A strict-correlation bound on the ground state of three electrons hopping on 8 sites of a simple cubic lattice

A finite lattice model has three spin-polarized electrons, at most one per site. The sites are A (0,0,0), B (1,0,0), C (0,1,0), D (1,1,0), E (0,2,0), F (1,2,0), G (0,3,0), H (1,0,1). The Coulomb pair energy 36/r is rounded to w = 36, 25, 21, 18, 16, 15, 12, 11, 11 at squared distances r² = 1, 2, 3, 4, 5, 6, 9, 10, 11. An attraction −w to each of A, B and H (−50 on the site itself) gives the rounded site energies v = A −111, B −122, C −82, D −86, E −49, F −50, G −34, H −111. With n_i counting the particles on site i, the Hamiltonian is Ĥ = T + Σ v_i n_i + W, where W is the total repulsion and T hops with amplitude −t = −15 along the bonds AB, AC, BD, BH, CD, CE, DF, EF, EG. E₀ is its lowest eigenvalue.

Bounds are rounded outwards (lower ones down, upper ones up). Gaps come from the printed numbers.

The pair energies are
   B  C  D  E  F  G  H
A 36 36 25 18 16 12 25
B    25 36 16 18 11 36
C       36 36 25 18 21
D          25 36 16 25
E             36 36 15
F                25 16
G                   11

Upper bounds. Without hopping, the best configuration (list of occupied sites) is ABH, with repulsion 36 + 25 + 36 = 97 and site energy −344, so E₀ ≤ −247. A trial vector from diagonalizing 56 states gives E₀ ≤ −276.344, with ⟨n⟩ = A 0.80, B 0.44, C 0.23, D 0.40, E 0.18, F 0.20, G 0.03, H 0.73 (rounding makes them total 3.01). Gaps are relative to the 29.344 that hopping gains.

Lower bounds. For any potential u, Ĥ = (T + Σ (v_i + u_i) n_i) + (W − Σ u_i n_i). The first part describes free fermions, and is at least the sum of its lowest filled levels, which are rounded down here. The second is classical, and is at least its minimum over the 56 configurations.
1. Take u = 0. The filled levels sum to −142.935 − 115.435 − 100.865 = −359.235. The classical minimum is 48, at AGH. So E₀ ≥ −311.235 (gap 119%).
2. Take u = −v, which leaves bare hopping. The filled levels sum to −37.847 − 21.620 − 8.504 = −67.971. The classical minimum is 97 − 344 = −247, at ABH. So E₀ ≥ −314.971 (gap 132%).
3. Take the mean field of the trial occupations, Σ_{j≠i} w_ij ⟨n_j⟩, rounded and shifted: u = (15, 38, 38, 31, 15, 16, 0, 13). The filled levels sum to −115.985 − 99.271 − 76.926 = −292.182. The classical minimum is 68 − 92 = −24, at BCF. So E₀ ≥ −316.182 (gap 136%).
4. Maximize over u, which is Kohn–Sham theory with the strictly correlated functional, and round: u = (36, 41, 33, 31, 13, 13, 0, 28). The filled levels sum to −106.202 − 84.374 − 70.405 = −260.981. The classical minimum is 70 − 90 = −20, at ABE (tied with ABF, ADH, AFH, BCG and BCH). So E₀ ≥ −280.981 (gap 16%).

Before u is rounded, mixtures of the free ground states and of the classical minima share one density, A 0.77, B 0.49, C 0.23, D 0.45, E 0.14, F 0.18, G 0.02, H 0.72 (uncertified). The determinant of the filled levels is itself a trial state, with energy at most −275.7. The gap of 4.637 has two sources: the trial vector lies 0.557 above step 4's sum of levels and 4.080 above its classical minimum. Eight of the vector's likeliest configurations are
configuration | repulsion W | Σu | W − Σu above its minimum | probability
ADH | 25 + 25 + 25 = 75 | 95 | 0 | 0.235
ACH | 36 + 25 + 21 = 82 | 97 | 5 | 0.103
AFH | 16 + 25 + 16 = 57 | 77 | 0 | 0.097
AEH | 18 + 25 + 15 = 58 | 77 | 1 | 0.081
ABD | 36 + 25 + 36 = 97 | 108 | 9 | 0.081
BDH | 36 + 36 + 25 = 97 | 100 | 17 | 0.052
ABC | 36 + 36 + 25 = 97 | 110 | 7 | 0.052
ABF | 36 + 16 + 18 = 70 | 90 | 0 | 0.050

Changing the hopping, with u optimized anew and each gap relative to that hopping's gain:
t | E₀ ≥, with u = 0 | E₀ ≥, best u | E₀ ≤ | gap
1 | −296.1 | −247.142715 | −247.142336 | 0.27%
2 | −296.3 | −247.5693 | −247.5633 | 1.1%
8 | −300.0 | −256.52 | −254.95 | 20%
15 | −311.3 | −280.981 | −276.344 | 16%
20 | −327.4 | −300.29 | −295.77 | 9.3%
80 | −578.3 | −559.78 | −553.71 | 2.0%